Lower bounds from smaller clusters, for α p̄ K⁻ K⁻

Four point charges move in continuous three-dimensional space, with H = Σ pᵢ²/2mᵢ + Σᵢ<ⱼ qᵢqⱼ/rᵢⱼ and ħ = 1. Particles 1 to 4 are α, p̄, K⁻, K⁻, with charges +2, −1, −1, −1 and masses 35.28, 8.88, 4.672, 4.672 in muon masses, so that energies are in muonic hartree. Only Coulomb forces act, and nothing decays. E is the bottom of the spectrum, at zero total momentum, with identical particles symmetric in space. Labels such as 12 name groups of particles. Bound E by splitting H.

Bounds are rounded outwards (lower ones down, upper ones up), with each ν in the sums over pairs rounded down. Gaps, and percentages of them, come from the printed numbers.

If H is split into pieces, E is at least the sum of their ground energies. An attraction −g/r with kinetic energy νk²/2, where the momentum k is conjugate to the separation, has the ground energy −g²/(2ν). An isolated pair has ν = 1/mᵢ + 1/mⱼ:
attracting pairs | g | ν | energy alone
12 | 2 | 1/35.28 + 1/8.88 | −14.19
13, 14 | 2 | 1/35.28 + 1/4.672 | −8.251

Drop the repulsions (23, 24, 34) and divide each particle's kinetic energy equally among its attractions. Rounded down, the pairs get ν₁₂ = 0.1220; ν₁₃ = ν₁₄ = 0.2234, so E ≥ −½[4/0.1220 + 2 × 4/0.2234] ≥ −34.299. Better, particle 1 gives all to 12. Then ν₁₂ = 0.1409; ν₁₃ = ν₁₄ = 0.2140, and E ≥ −½[4/0.1409 + 2 × 4/0.2140] ≥ −32.887.

At zero total momentum p₁ can be eliminated, and any combination Σcₙpₙ with cⱼ − cᵢ = 1 (and c₁ = 0) is conjugate to the separation of i and j. A semidefinite program picks
k₁₂ = p₂ + 0.125p₃ + 0.125p₄, ν₁₂ = 0.1399
k₁₃ = 0.043p₂ + p₃ + 0.055p₄, ν₁₃ = 0.239
k₁₄ = 0.043p₂ + 0.055p₃ + p₄, ν₁₄ = 0.239
To three decimals, Σνk² is 0.141p₂² + 0.242p₃² + 0.242p₄² + 0.057p₂·p₃ + 0.057p₂·p₄ + 0.057p₃·p₄, and twice the kinetic energy is 0.141p₂² + 0.242p₃² + 0.242p₄² + 0.057p₂·p₃ + 0.057p₂·p₄ + 0.057p₃·p₄. Unrounded, the latter minus the former is positive semidefinite. So E ≥ −½[4/0.1399 + 2 × 4/0.239] ≥ −31.033.

A triple can also keep part of a repulsion. Each takes a positive part of the kinetic form, which fixes its three ν (rounded here, with their shares of the isolated values; the rest of each is spent in triples that lack that pair). Its energy is at least inf (hφ)/φ for its Hamiltonian h and any φ > 0 (Barta). Here log φ is a polynomial of 255 terms in compactified distances, and Bernstein expansions verify the infimum. With optimized shares:
123 (and likewise 124): potential −1/r₁₂ − 1.08/r₁₃ + 1/r₂₃, with ν₁₂ = 0.07048 (50%), ν₁₃ = 0.09821 (41%), ν₂₃ = 0.11627 (36%). Its pair 12 alone would have −7.094, and the triple is above −7.2725.
134: potential −0.92/r₁₃ − 0.92/r₁₄ + 1/r₃₄, with ν₁₃ = 0.1441 (59%), ν₁₄ = 0.1441 (59%), ν₃₄ = 0.2341 (55%). Its pair 13 alone would have −2.937, and the triple is above −2.9685.
So E ≥ −2 × 7.2725 − 2.9685 ≥ −17.514.

From above, 200 correlated Gaussians give E ≤ −17.071, in ball arithmetic. Relative to that energy:
pieces | E ≥ | gap | seconds
pairs, equal shares | −34.299 | 101% | –
pairs, tuned shares | −32.887 | 93% | –
pairs, mixed momenta | −31.033 | 82% | 0.04
triples | −17.514 | 2.6% | 47
Thus −17.514 ≤ E ≤ −17.071, from the row for triples. Triples close 97% of the gap that pairs leave.

The rest is uncertified. The triples' own trial energies add up to −17.409, so up to about 24% of their gap comes from bounding them, and the rest from the splitting. With the repulsions dropped, the best triples would give about −31.0. In the Gaussian state the repulsion is 6.44 (23, 24) and 1.70 (34), or 58% of the pairs' gap of 13.962. Each triple's mean in that state exceeds its bound. The last column is the loss, relative to |E|, of the best splitting without that triple and its copies.
triple | mean | excess, over all copies | loss without it
123 (×2) | −7.1160 | 0.3130 | 52%
134 | −2.8393 | 0.1292 | 14%

The relaxations' optimal ⟨1/r⟩, beside the Gaussian state's:
pairs | coupling | pairs' optimum | triples' optimum | Gaussians
12 | −2 | 14.3 | 13 | 13.4
13, 14 | −2 | 8.37 | 3.9 | 3.84
23, 24 | +1 | dropped | 2.9 | 3.22
34 | +1 | dropped | 1.3 | 1.70